Temple's bound for Li₂H₇¹²⁺ as a piece of the square lattice

Nuclei 1–9, of charges 1, 3, 1, 1, 1, 1, 1, 3, 1, are fixed in the xy plane at (0,0), (0,1), (1,0), (2,0), (2,1), (2,2), (3,2), (4,1) and (4,2), in units of 0.5. An electron in ℝ³, at distances r₁, …, r₉ from them, has H = −½Δ − 1/r₁ − 3/r₂ − 1/r₃ − … − 1/r₇ − 3/r₈ − 1/r₉ in atomic units. We enclose its ground energy E from a trial function's mean ⟨H⟩ and variance σ².

Bounds are rounded outwards (lower ones down, upper ones up), and gaps come from the printed numbers. Each basis's ⟨H⟩ and Eckart's numerator are rounded up, and ρ and Eckart's denominator down.

The point group C₂h makes the sites within {1,9}, {2,8}, {3,7} and {4,6} equivalent. The distances, which the sums use unrounded, are
site | to 1,9 | to 2,8 | to 3,7 | to 4,6 | to 5 | others' charge/distance, summed | ⟨H⟩ in its 1s orbital
1 | 2.24 | 0.5, 2.06 | 0.5, 1.80 | 1, 1.41 | 1.12 | 13.1 | −8.44
2 | 0.5, 2.06 | 2 | 0.707, 1.58 | 1.12 (×2) | 1 | 8.82 | −13.0
3 | 0.5, 1.80 | 0.707, 1.58 | 1.41 | 0.5, 1.12 | 0.707 | 13.7 | −9.10
4 | 1, 1.41 | 1.12 (×2) | 0.5, 1.12 | 1 | 0.5 | 13.0 | −9.20
5 | 1.12 (×2) | 1 (×2) | 0.707 (×2) | 0.5 (×2) | – | 14.6 | −9.71

The ground state has no node, so the group leaves it unchanged, and all trial functions below are invariant too. If ρ is at most the next level of that symmetry, then ⟨(H−E)(H−ρ)⟩ ≥ 0, so E ≥ ⟨H⟩ − σ²/(ρ − ⟨H⟩) once ⟨H⟩ < ρ. Birman–Schwinger with N Sturmian shells on each of the 9 sites and a bounded tail certifies these floors under the first three such levels:
N | lowest | second | third | time
2 | −20.7 | −15.7 | −14.0 | 80 ms
4 | −15.3 | −12.4 | −9.45 | 70 ms
6 | −14.5 | −11.6 | −8.60 | 0.1 s
8 | −14.4 | −11.4 | −8.45 | 0.5 s
11 | −14.31 | −11.26 | −8.399 | 3.6 s
So take ρ = −11.3.

As a first trial function u, add up
2e^(−6rᵢ²) for i = 1,9;
10e^(−6rᵢ²) for i = 2,8;
e^(−0.8rᵢ²) + 5e^(−6rᵢ²) for i = 3,7;
−3e^(−0.8rᵢ²) + 2e^(−6rᵢ²) for i = 4,6;
8e^(−0.8r₅²) + 7e^(−6r₅²).
With T = −½Δ and V = T − H, normalized u has ⟨T⟩ = 3.08, ⟨V⟩ = 17.02, ‖Tu‖² = 28.9, 2⟨Tu,Vu⟩ = 141.9 and ⟨V²⟩ = 323.7. So ⟨H⟩ is in [−13.95, −13.94] and σ² = ‖Hu‖² − ⟨H⟩² ≈ 28.9 − 141.9 + 323.7 − 194.4, from unrounded integrals, is at most 16.4, which gives E ≥ −13.95 − 16.4/2.64 ≥ −20.2.

Now give each site Gaussians with exponents 0.15×2.5ʲ, j = 0–31 for s, 1–10 for p, 1–6 for d and 2–4 for f, and keep their combinations of that symmetry; the interval integrals take 90 s. Temple uses the Ritz vector, and Lehmann's bound is Temple's maximized over the basis, which grows in j or in angular momentum, whichever gives the smaller σ². The split is the percentage of σ² within 0.05 of a site, from 0.05 to 0.5, and beyond 0.5 (uncertified).
basis | size | ⟨H⟩ | σ² ≤ | split | Temple | Lehmann | its gap/(−E)
s, j≤3 | 20 | −13.86 | 12.5 | 37/52/11 | −18.8 | −16.7 | 20%
s, j≤6 | 35 | −14.20 | 10.9 | 80/18/2 | −18.0 | −15.4 | 8.4%
s, j≤10 | 55 | −14.212 | 3.14 | 64/28/8 | −15.30 | −14.73 | 3.6%
s, j≤15 | 80 | −14.212 | 1.36 | 18/64/18 | −14.68 | −14.58 | 2.6%
sp, j≤15 | 160 | −14.2733 | 0.293 | 76/18/6 | −14.372 | −14.340 | 0.47%
sp, j≤20 | 185 | −14.2733 | 0.0980 | 28/54/18 | −14.307 | −14.300 | 0.19%
spd, j≤20 | 275 | −14.27512 | 0.0235 | 93/5/2 | −14.2831 | −14.2824 | 0.051%
spd, j≤25 | 300 | −14.27512 | 0.00389 | 60/29/11 | −14.2765 | −14.2763 | 0.0083%
spd, j≤31 | 330 | −14.275127 | 0.00181 | 14/62/24 | −14.27574 | −14.27561 | 0.0034%
spdf, j≤31 | 378 | −14.275140 | 0.000708 | 27/57/16 | −14.27538 | −14.27536 | 0.0015%
In the last row Temple's bound is 0.000708/2.98 ≈ 0.00024 under ⟨H⟩, and beats the Sturmian floor −14.31.

Raising the top exponent from 1.4×10⁷ to 1.3×10⁹ divides σ² by 6.0 and lifts Temple's bound by 0.0066, while the unrounded ⟨H⟩ moves by less than 10⁻⁹. A missing cusp costs variance in proportion to (charge × ψ)² at the site. The best ψ has |ψ| = 0.58 at {1,9}, |ψ| = 1.5 at {2,8}, |ψ| = 0.71 at {3,7}, |ψ| = 0.60 at {4,6} and |ψ| = 0.94 at {5}, which, counting every site, predicts shares of 2%, 92%, 2%, 2% and 2%; within 0.05 of the sites, the row spd, j≤20 has 2%, 92%, 2%, 2% and 2%. In the row s, j≤6, Lehmann's vector cuts Temple's error, measured from −14.275140, 3.3-fold although only 69% of it is the wanted state; 31% is the last row's second Ritz state, at −11.2.

Leaving out some of the 378 functions moves the two unrounded bounds as follows:
left out | ⟨H⟩ rises by | Lehmann falls by
j>10 | 5.4×10⁻⁵ | 0.19
exponents up to 0.375 | 2.0×10⁻⁶ | 1.7×10⁻⁵
p | 0.00077 | 0.024
d | 0.00058 | 0.0079
f | 1.3×10⁻⁵ | 0.00025
those on {1,9} | 0.0021 | 0.056
those on {2,8} | 0.11 | 0.11
those on {3,7} | 0.0031 | 0.14
those on {4,6} | 0.0023 | 0.039
those on {5} | 0.0026 | 0.043

The second level's floor from N = 2, −15.7, is under E itself and can't serve as ρ. With ρ = −12.4 from N = 4, Temple's last gap would be 0.00038 in place of 0.00024. Ignoring symmetry, ρ couldn't exceed the first excited level, about −13.484 (uncertified), which would widen the gap at least 3.7-fold. Lehmann's method with two levels under ρ = −8.4 gives E ≥ −14.27525. Its floor for the second level of this symmetry, with the second Ritz value, puts that level in [−11.19148, −11.19125], which is [3.08366, 3.08400] above E. By Eckart's inequality, at most (⟨H⟩ − E)/(ρ − E) ≤ 0.00011/2.97 ≤ 3.8×10⁻⁵ of the last Ritz vector's squared norm lies outside the true state. Altogether −14.27525 ≤ E ≤ −14.27514.